Two-sided bounds on the detachment energies of HBN⁻

HBN⁻ is linear, in the order H–B–N along z. It has B–H = 1.20 Å and B–N = 1.26 Å. Ĥ is the Coulomb Hamiltonian of 10 electrons (4 more are frozen) in 9 orbitals: 3σ² 4σ² 5σ² 1π⁴ of Hartree–Fock (RHF) in aug-cc-pVDZ, and the 4 virtual combinations closest to the STO-3G space. Its rounded integrals define a finite-basis problem, not the continuum one. Energies are in eV, with totals counted from E(RHF) = −79.688 Eh. The Fock levels are 3σ −21.06 (66% on N), 4σ −10.36 (51% on H), 5σ −5.84 (89% on N), 1π −3.18 (62% on N), 2π 16.53 (62% on B), 6σ 20.09 (56% on B) and 7σ 39.02 (58% on B). Percentages are uncertified weights of orbitals on atoms and, below, of vectors in excitations i → a of the RHF determinant (only the largest are listed).

ψ is the lowest of 1436 ¹A₁ states (in C₂v). Bound the vertical detachment energies I₁ ≤ I₂ ≤ …, counted within each symmetry, to ²B₂ and ²A₁ states of HBN in the same orbitals, with trial spaces of up to n + 1 holes and n particles (1h, 2h1p, …) and sharp floors under higher levels. Bounds are rounded outwards. Widths are taken from the printed bounds; other table entries, intermediate steps and diagnostics use unrounded values.

As exceptions, the intervals for I + ε and comparisons between bounds come from the printed numbers. In the tables, the Ritz value θ₁ is an upper bound, and so is rounded up.

A converged Temple bound fixes ψ's energy at −3.0294. Counted from there, Ritz values θ_j are upper bounds on I_j. Let W be the Gram matrix of their residuals, with W₁₁ = σ₁². Let β_m be level m + 1, rounded down after an untimed diagonalization and proved by a Cholesky factorization, so that I_(m+1) ≥ β_m. If θ_m < β_m, the eigenvalues of the m×m matrix θ_j δ_jk − W_jk/√((β_m − θ_j)(β_m − θ_k)) are lower bounds on I₁ to I_m (Lehmann; Temple for m = 1).

²B₂ has 2200 states, beginning with 92% 1π hole, 91% 1π² → 2π, 93% 1π² → 2π and 89% 1π² → 2π, and β₁ = 11.37, β₂ = 12.50 and β₃ = 13.41. The bare 1π hole has θ = 3.184 + 3.029, and 18% of its variance is from 2h1p terms; its largest part is 19% 1π³ → 2π². At 4h3p, θ₁ = 3.386, θ₂ = 11.443, W₁₁ = 4.905, W₂₂ = 5.172 and |W₁₂| = 0.3341. Temple gives I₁ ≥ 3.386 − 4.905/(11.37 − 3.386) ≈ 2.77. For m = 2 the diagonal is 3.386 − 4.905/9.114 = 2.85 and 11.443 − 5.172/1.057 = 6.55, and the coupling 0.3341/√(9.114×1.057) = 0.108, so I₁ ≥ 2.84 and I₂ ≥ 6.55.
space | size | ms | θ₁ | σ₁ | I₁ ≥ (m = 1) | I₁ ≥ (m = 2) | I₁ ≥ (m = 3) | I₂ without β₁
1h | 1 | 6 | 6.22 | 11.4 | −18.90 | – | – | –
2h1p | 26 | 17 | 5.30 | 9.50 | −9.56 | – | – | ≤ 13.51
3h2p | 200 | 18 | 3.56 | 4.01 | 1.49 | −172 | −326 | [1.77, 12.27]
4h3p | 725 | 74 | 3.39 | 2.21 | 2.77 | 2.84 | 2.89 | [7.15, 11.45]
5h4p | 1475 | 500 | 3.335 | 0.806 | 3.253 | 3.263 | 3.269 | [10.95, 11.39]
6h5p | 2000 | 1500 | 3.3288 | 0.231 | 3.3221 | 3.3229 | 3.3235 | [11.350, 11.376]
At 6h5p, m = 3 is 1.3 times as tight as Temple. At 3h2p, m = 3 is 160 times looser than Temple.

²A₁ has 2308 states, beginning with 87% 5σ hole, 87% 4σ hole, 83% 5σ 1π → 2π and 82% 5σ 1π → 2π, and β₁ = 9.46, β₂ = 13.06 and β₃ = 13.68. The bare 5σ hole has θ = 5.841 + 3.029, and 36% of its variance is from 2h1p terms; its largest part is 25% 5σ 1π² → 2π². At 4h3p, Temple gives I₁ ≥ 4.473 − 2.209²/(9.46 − 4.473) ≈ 3.49.
space | size | ms | θ₁ | σ₁ | I₁ ≥ (m = 1) | I₁ ≥ (m = 2) | I₁ ≥ (m = 3) | I₂ without β₁
1h | 3 | 16 | 8.88 | 14.0 | −326 | – | – | ≤ 13.40
2h1p | 37 | 16 | 6.31 | 9.06 | −19.73 | −125 | – | [−5.85, 12.16]
3h2p | 229 | 19 | 4.95 | 5.97 | −2.95 | 0.43 | – | [3.79, 9.80]
4h3p | 767 | 87 | 4.48 | 2.21 | 3.49 | 3.88 | −12.96 | [5.79, 9.65]
5h4p | 1541 | 570 | 4.44 | 1.43 | 4.02 | 4.19 | 4.21 | [9.32, 9.48]
6h5p | 2079 | 1600 | 4.4160 | 0.286 | 4.3997 | 4.4064 | 4.4071 | [9.396, 9.472]
At 6h5p, m = 3 is 1.8 times as tight as Temple. At 4h3p, m = 3 is 18 times looser than Temple.

The best bounds, including those from β, compare with Koopmans' theorem (ε is the Fock level, as rounded) as follows, for the distinct tabulated levels enclosed to within 2 eV:
state | largest part | I | width/I | Koopmans' −ε | I + ε
1 ²B₂ | 92% 1π hole | [3.3235, 3.3288] | 0.16% | 3.18 | [0.1435, 0.1488]
1 ²A₁ | 87% 5σ hole | [4.4071, 4.4160] | 0.20% | 5.84 | [−1.4329, −1.4240]
2 ²A₁ | 87% 4σ hole | [9.46, 9.472] | 0.13% | 10.36 | [−0.900, −0.888]
2 ²B₂ | 91% 1π² → 2π | [11.37, 11.376] | 0.053% | – | –